Delsarte–Yudin bounds for 93 particles on the sphere S³ with the Yukawa repulsion exp(−6r)/r

N = 93 classical particles lie on the unit sphere in ℝ⁴, and r is the chord between two. The energy E sums exp(−6r)/r over all 4278 pairs, and E₀ is its minimum.

Bounds are rounded outwards (lower ones down, upper ones up). Gaps come from the printed bounds, and shares of the gap are rounded so that they add up.

Write exp(−6r)/r as f(t), with t = x·y = 1 − r²/2. The zonal polynomials of S³ are P₁ = t, P₂ = (4t² − 1)/3, P₃ = 2t³ − t, P₄ = (16t⁴ − 12t² + 1)/5, P₅ = (16t⁵ − 16t³ + 3t)/3, P₆ = (64t⁶ − 80t⁴ + 24t² − 1)/7, P₇ = 16t⁷ − 24t⁵ + 10t³ − t, … By the addition theorem, each structure factor S_k = 1 + (2/93) Σ_pairs P_k(t) is a sum of squares. For h = Σ c_k P_k,
E = 4324.5 c₀ − 46.5 h(1) + Σ_pairs (f − h) + 46.5 Σ_(k≥1) c_k S_k,
so E₀ ≥ 4324.5 c₀ − 46.5 h(1) if h ≤ f and c₁, c₂, … ≥ 0.

Where should h touch f? The uniform moments are ⟨t^j⟩ = 0, 1/4, 0, 1/8, 0, 5/64, 0, 7/128, 0, … If S₁ to S_m vanished, a particle's 92 partners would have Σ t^j = 93⟨t^j⟩ − 1 = −1, 89/4, −1, 85/8, −1, 401/64, −1, 523/128, −1, … up to j = m. Rule m, the Gauss or Radau quadrature for these sums, puts w partners at each root t of a polynomial. As f's derivatives are nonnegative, its Hermite interpolant there is an h ≤ f. Each has c_k ≥ 0, and proves E₀ ≥ 46.5 Σ w f. The last column is the rule's own 1 + Σ w P_(m+1)(t), which no real configuration can make negative. The table skips some m, and its entries are calculated from the unrounded t and w.
m | polynomial | t (w) | f(t) | lower bound | S_(m+1)
1 | 92t + 1 | −0.011 (92) | 0.0001387 | 0.5 | −30
2 | (t + 1)(364t − 85) | −1 (18.23), 0.234 (73.77) | 3.072×10⁻⁶, 0.0004797 | 1.6 | −33
3 | 352t² + 12t − 85 | −0.509 (45.42), 0.475 (46.58) | 1.713×10⁻⁵, 0.002081 | 4.5 | −17
4 | (t + 1)(510t² − 146t − 85) | −1 (6.43), −0.289 (50.66), 0.576 (34.91) | 3.072×10⁻⁶, 4.070×10⁻⁵, 0.004319 | 7.10 | −18
6 | (t + 1)(1168t³ − 318t² − 438t + 53) | −1 (2.94), −0.553 (29.58), 0.115 (40.23), 0.710 (19.25) | 3.072×10⁻⁶, 1.448×10⁻⁵, 0.0002572, 0.01364 | 12.71 | −11
7 | 1008t⁴ + 160t³ − 696t² − 60t + 53 | −0.818 (12), −0.340 (31.81), 0.253 (33.08), 0.747 (15.1) | 5.638×10⁻⁶, 3.307×10⁻⁵, 0.0005342, 0.01961 | 14.64 | −6.2
8 | (t + 1)(4240t⁴ − 736t³ − 2544t² + 276t + 159) | −1 (1.53), −0.703 (17.31), −0.214 (31.38), 0.327 (28.63), 0.764 (13.15) | 3.072×10⁻⁶, 8.401×10⁻⁶, 5.596×10⁻⁵, 0.0008171, 0.02347 | 15.531 | −4.8
9 | 608t⁵ + 240t⁴ − 512t³ − 144t² + 78t + 9 | −0.883 (6.4), −0.558 (19.93), −0.103 (28.64), 0.377 (24.96), 0.772 (12.07) | 4.527×10⁻⁶, 1.422×10⁻⁵, 9.069×10⁻⁵, 0.001105, 0.02589 | 15.948 | −0.44
10 | (t + 1)(4416t⁵ + 1520t⁴ − 3680t³ − 912t² + 552t + 57) | −1 (0.3), −0.861 (6.95), −0.541 (19.81), −0.094 (28.23), 0.380 (24.69), 0.773 (12.02) | 3.072×10⁻⁶, 4.867×10⁻⁶, 1.515×10⁻⁵, 9.439×10⁻⁵, 0.001125, 0.02600 | 15.964 | 7.5
At m = 11, the rule has a root outside (−1, 1). Rule 10 has S₁₂ = 4.8, S₁₃ = −5.5, S₁₄ = 0.37, S₁₅ = 1.1, S₁₆ = 0.82.

For an explicit h of degree 6, round the nodes to −1, −0.6, −0.6, 0.1, 0.1, 0.7, 0.7 (doubled where h is tangent). Calculated unrounded and shown to 5 decimals (or to one digit where that would give 0), f's divided differences are
order 0: 3×10⁻⁶, 0.00001, 0.00001, 0.00024, 0.00024, 0.01237, 0.01237
order 1: 0.00002, 0.00004, 0.00032, 0.0012, 0.02023, 0.11647
order 2: 0.00005, 0.0004, 0.00125, 0.03172, 0.16041
order 3: 0.00031, 0.00122, 0.02344, 0.21448
order 4: 0.00082, 0.01709, 0.14696
order 5: 0.00957, 0.09989
order 6: 0.05313
h = 3×10⁻⁶ + 0.00002(t + 1) + 0.00005(t + 1)(t + 0.6) + 0.00031(t + 1)(t + 0.6)² + 0.00082(t + 1)(t + 0.6)²(t − 0.1) + 0.00957(t + 1)(t + 0.6)²(t − 0.1)² + 0.05313(t + 1)(t + 0.6)²(t − 0.1)²(t − 0.7)
= 0.00004 + 0.00251t − 0.00309t² − 0.02545t³ + 0.00562t⁴ + 0.07864t⁵ + 0.05313t⁶
= 0.00412 + 0.01436 P₁ + 0.02326 P₂ + 0.02659 P₃ + 0.02251 P₄ + 0.01475 P₅ + 0.00581 P₆.
Here f − h = (t + 1)(t + 0.6)²(t − 0.1)²(t − 0.7)² f⁽⁷⁾(ξ)/5040 ≥ 0, h(1) = 0.1114 and E₀ ≥ 12.6.

Rule 10 violates S₁₃ ≥ 0. Linear programs go further, with h ≤ f proved in interval arithmetic.
degree | k > 10 held at S_k ≈ 0 | nearest shells t (w) with w ≥ 0.01, uncertified | lower bound | next S_k ≤ −0.002 (k ≤ 30) | seconds
13 | 13 | −0.043 (24.14), 0.391 (23.52), 0.774 (11.85) | 16.013 | S₁₄ = −2.9 | 0.1
14 | 13, 14 | 0.013 (18.09), 0.397 (22.64), 0.775 (11.79) | 16.027 | S₁₅ = −3.5 | 0.1
15 | 13, 14, 15 | 0.159 (12.61), 0.423 (18.99), 0.776 (11.53) | 16.086 | S₁₆ = −1.1 | 0.1
16 | 13, 14, 15, 16 | 0.198 (12.38), 0.431 (17.64), 0.777 (11.5) | 16.091 | S₁₇ = −1.0 | 0.1
30 | 13, 14, 15, 16, 17, 22, 25, 26 | 0.251 (12.33), 0.443 (15.32), 0.777 (11.43) | 16.103 | – | 0.2

The best of 1000 numerical descents has, numerically, 31 kinds of site, with t from −0.972 to 0.815. Its verified energy gives 16.103 ≤ E₀ ≤ 16.368. Relative to the upper bound, the gap is 97% at degree 1, 90% at 2, 73% at 3, 57% at 4, 22% at 6, 11% at 7, 5.1% at 8, 2.6% at 9, 2.5% at 10, 2.2% at 13, 2.1% at 14, 1.7% at 15, 1.7% at 16 and 1.6% at 30.

Of the remaining gap of 0.265, Σ (f − h) supplies 46.4% (all shares are uncertified, and from unrounded values). Here the trial's pairs are assigned to the relaxed optimum's nearest shell in t, for the first 7 of 9:
r | partners, relaxed | partners, trial | share of gap
0.668 | 11.4 | 11.51 | 36.0%
1.055 | 15.3 | 16.26 | 4.1%
1.224 | 12.3 | 12.37 | 0.2%
1.445 | 12.6 | 11.42 | under 0.1%
1.541 | 12.9 | 12.32 | under 0.1%
1.652 | 4.96 | 6.92 | under 0.1%
1.761 | 11.5 | 9.31 | 0.1%
The S_k supply 53.6%, with 19.4% from those that the next table leaves out. Forbidding P_k at degree 30 adds the last column to the relative gap. A 0 means zero within the solvers' tolerance.
k | c_k | relaxed S_k | trial S_k | share of gap | loss
1 | 0.0228 | 0 | 1.5×10⁻⁵ | under 0.1% | 98%
2 | 0.0392 | 0 | 0.0014 | 1.0% | 92%
6 | 0.0314 | 0 | 0.013 | 7.2% | 31%
8 | 0.00952 | 0 | 0.099 | 16.6% | 7.5%
9 | 0.00363 | 0 | 0.062 | 4.0% | 2.3%
10 | 0 | 1.5 | 1.9 | 0% | 0
11 | 0 | 5.7 | 4.6 | 0% | 0
12 | 0 | 1.5 | 1.4 | 0% | 0
13 | 0.00122 | 0 | 0.25 | 5.4% | 0.64%

No slack term can exceed the gap, so a ground state has every r ≥ 0.32 (by interval bounds on the last f − h; the trial's least is 0.609) and S₁ ≤ 0.265/(46.5c₁) ≤ 0.25, or |Σx| ≤ 4.9.